Sums of squares for a spin-½ chain with XXZ, ZXX, YZY and ZXZ terms

Each site n ∈ ℤ has a spin ½, with Pauli matrices Xₙ, Yₙ, Zₙ, and

H = Σₙ [XₙXₙ₊₁Zₙ₊₂ + ZₙXₙ₊₁Xₙ₊₂ − 0.75 YₙZₙ₊₁Yₙ₊₂ − 2 ZₙXₙ₊₁Zₙ₊₂].

Bound the ground-state energy per site, e, by writing H as a constant plus squares.

Bounds are rounded outwards (lower ones down, upper ones up), but values after ≈ are rounded to the nearest. Gaps come from the printed numbers.

Term by term, e ≥ −4.75. Anticommuting terms do better, with a term shared among its translates where that helps: ((1/3)X₁X₂Z₃ − 2Z₁X₂Z₃ + (1/3)X₂X₃Z₄ + (1/3)X₃X₄Z₅ − 0.75Y₃Z₄Y₅)² = 235/48 and ((1/3)Z₁X₂X₃ + (1/3)Z₂X₃X₄ + (1/3)Z₃X₄X₅)² = 1/3, so e ≥ −√(235/48) − √(1/3) ≥ −2.791.

A square A†A has a nonnegative mean, and a Pauli string's lies in [−1, 1]. Write ≃ for equality once summed over translates.
A = 7 + 2X₁X₂Z₃ − 6Z₁X₂Z₃ + 2X₂X₃Z₄ + 2X₃X₄Z₅ − 2Y₃Z₄Y₅ has A†A = 101 + 28X₁X₂Z₃ − 84Z₁X₂Z₃ + 28X₂X₃Z₄ + 28X₃X₄Z₅ − 28Y₃Z₄Y₅ ≃ 101 + 84X₁X₂Z₃ − 28Y₁Z₂Y₃ − 84Z₁X₂Z₃.
B = 7 − 2Y₁Z₂Y₃ + 2Z₁X₂X₃ + 2Z₂X₃X₄ + 2Z₃X₄X₅ − 6Z₃X₄Z₅ has B†B = 101 − 28Y₁Z₂Y₃ + 28Z₁X₂X₃ + 28Z₂X₃X₄ + 28Z₃X₄X₅ − 84Z₃X₄Z₅ ≃ 101 − 28Y₁Z₂Y₃ + 84Z₁X₂X₃ − 84Z₁X₂Z₃.
The summand of H is then ≃ (1/84) A†A + (1/84) B†B − 101/42 − (1/12) Y₁Z₂Y₃, so e ≥ −101/42 − 1/12 = −209/84 ≈ −2.4881.

Matrix-product states of bond dimension χ give e ≤ −2.285 (χ = 2), −2.320 (χ = 4) and −2.325 (χ = 8 to 32). From its unrounded means, the best has ⟨A†A⟩ = 3.6 and ⟨B†B⟩ = 3.6. With their weights these contribute 0.043 + 0.043 = 0.086 to its excess of about 0.163 over −209/84, and the leftover strings the rest. The best product state found has −1.414, which puts the correlation energy at about 0.911. Gaps to −2.325 below are fractions of that.

A semidefinite program finds the best squares built from all strings, of limited length, in a window of sites, with leftover terms of H bounded by their size:

most factors | most sites spanned | window | strings | e ≥ | gap | time
1 | 1 | 4 | 13 | −4.75 | 266% | 0.02 s
1 | 1 | 12 | 37 | −4.75 | 266% | 0.03 s
2 | 2 | 4 | 40 | −2.688 | 40% | 0.03 s
2 | 2 | 10 | 112 | −2.575 | 27% | 0.5 s
2 | 3 | 6 | 100 | −2.398 | 8.0% | 0.3 s
3 | 3 | 4 | 112 | −2.522 | 22% | 0.3 s
3 | 3 | 6 | 208 | −2.348 | 2.5% | 3 s
2 | 3 | 10 | 184 | −2.383 | 6.4% | 3 s

So −2.348 ≤ e ≤ −2.325. The lower bound comes from the row (3, 3, 6), by a separate certificate that is not printed. The row (2, 3, 6) falls from −2.398 to −2.414 when the squares may not use Zₙ anywhere, −2.413 without ZₙZₙ₊₁, −2.410 without ZₙXₙ₊₁, −2.410 without XₙZₙ₊₁, −2.409 without YₙZₙ₊₁, −2.409 without ZₙYₙ₊₁, −2.409 without Xₙ and −2.408 without XₙXₙ₊₁. Other strings, which it uses no more than these, were not tested.

uncertified mean | best row's optimum | trial state
XₙXₙ₊₁Zₙ₊₂ | −0.283 | −0.268
ZₙXₙ₊₁Xₙ₊₂ | −0.283 | −0.268
YₙZₙ₊₁Yₙ₊₂ | 0.122 | 0.075
ZₙXₙ₊₁Zₙ₊₂ | 0.844 | 0.867